Closed-form bounds for a C₁₆H₁₂ hydrocarbon with three hexagons in the Hubbard model

The molecule is C₁₆H₁₂, with the SMILES C=C1C=C2C(=C)C=CC=C2C2=CC=CC=C12. Its 16 carbons, numbered in that order, have one π orbital each, and the 18 bonds are 1–2–3–4–5–6, 7–8–…–16, 2–16, 4–10, 5–7 and 11–16. The Hamiltonian is H = −t Σ hᵢⱼ + U Σ nᵢ↑nᵢ↓, where hᵢⱼ = Σσ (c†ᵢσ cⱼσ + h.c.) hops along a bond. Here t = 1 and U = 4, so energies are in units of t.

We bracket E₀, the lowest energy of this finite lattice model with 16 π electrons, from the bond graph and its spectrum. Working figures are rounded, while bounds come from interval arithmetic.

Bounds are rounded outwards (lower ones down, upper ones up), and working figures to the nearest. Gaps and percentages come from the printed bounds.

The graph is bipartite, with the eight atoms 1, 3, 5, 8, 10, 12, 14 and 16 on one sublattice and eight on the other, so by Lieb's theorem the ground state has spin 0. Its adjacency matrix A has no zero eigenvalues, and the eigenvalues are ±x, where y = x² solves y⁸ − 18y⁷ + 127y⁶ − 455y⁵ + 894y⁴ − 965y³ + 535y² − 124y + 4 = 0. So x = 2.48587, 2.02912, 1.66595, 1.41421, 1.20802, 0.87278, 0.81767 and 0.19521. Dropping the repulsion gives E₀ ≥ −2Σx ≥ −21.378.

Langer and Mattis's bound splits H − 16 by spin, into two copies of Tσ + Σsᵢ(nᵢσ − ½), where Tσ is one spin's hopping and sᵢ = 2nᵢ,−σ − 1 = ±1 is conserved. With s the diagonal matrix of those signs, each is at least −½tr√(A² + 1 − (As + sA)). Changing sign on one sublattice reverses only the last term, so by concavity it can be dropped:
E₀ ≥ 16 − tr√(A² + 1) ≈ 16 − 2(2.6795 + 2.2622 + 1.9430 + 1.7320 + 1.5682 + 1.3273 + 1.2917 + 1.0189) = −11.6456, and the certified bound is E₀ ≥ −11.646.

Counting closed walks avoids the eigenvalues. From tr A² = 36, Jensen's inequality gives E₀ ≥ 16 − 16√(9/4 + 1) ≥ −12.845. The graph has 18 bonds, 26 two-bond paths, 37 three-bond paths, six three-armed stars and three 6-cycles, so tr A⁴ = 2×18 + 4×26 = 140 and tr A⁶ = 2×18 + 12×26 + 6×37 + 12×6 + 12×3 = 678. The Gauss rule with these moments of y = x² has nodes at the roots of 118y² − 726y + 601, 0.9858 and 5.1668, with weights 11.1620 and 4.8380. It can only overestimate √(y + 1), whose fourth derivative is negative, so E₀ ≥ −11.744, which recovers 92% of the 1.199 that Jensen lost.

For upper bounds, let the two spins fill the negative levels of −A with opposite staggered potentials ±Δ. At Δ = 1.5, with ω = √(x² + Δ²), each eigenvalue ±x contributes −x²/ω to the hopping energy and Δ/ω to the total staggered moment.

x | eigenvalues | ω | x²/ω | Δ/ω
2.48587 | 2 | 2.9034 | 2.1284 | 0.5166
2.02912 | 2 | 2.5234 | 1.6317 | 0.5944
1.66595 | 2 | 2.2417 | 1.2381 | 0.6691
1.41421 | 2 | 2.0616 | 0.9701 | 0.7276
1.20802 | 2 | 1.9260 | 0.7577 | 0.7788
0.87278 | 2 | 1.7354 | 0.4389 | 0.8644
0.81767 | 2 | 1.7084 | 0.3914 | 0.8780
0.19521 | 2 | 1.5126 | 0.0252 | 0.9917

The hopping energy is −15.1630, and the moment per atom is m = 0.75258. Each atom's double occupancy is (1 − mᵢ²)/4, and uneven moments only lower the total, so this spin-density wave's repulsion is at most 16(1 − m²) ≈ 6.9380, and E₀ ≤ −8.224. A self-consistent unrestricted determinant reaches −8.284, with |n↑ − n↓| = 0.88 (1, 6), 0.78 (3), 0.77 (7, 9), 0.76 (8, 12, 13, 14, 15), 0.68 (4, 10, 11, 16) and 0.67 (2, 5) on the atoms in brackets.

A product of singlets puts the six-electron ground state on the hexagons {4, 5, 7, 8, 9, 10} and {11, 12, 13, 14, 15, 16} (at most −3.6687 each) and the two-electron one on 2–3 (2 − √8 = −0.8284), and leaves one electron on each of atoms 1 and 6. The other five bonds average to zero, so E₀ ≤ −8.165.

With the unrestricted determinant, −11.646 ≤ E₀ ≤ −8.284, a gap of 41% of that state's binding energy from separate atoms. The ground state is also a trial state at any other U′, with energy E₀ + (U′ − 4)D, where D = Σ⟨nᵢ↑nᵢ↓⟩. Langer and Mattis's bound is −19.535 at U′ = 0.5 and −5.294 at U′ = 12.5, so (−5.294 + 8.284)/8.5 ≤ D ≤ (−8.284 + 19.535)/3.5. The mean double occupancy D/16 therefore lies between 0.021 and 0.201.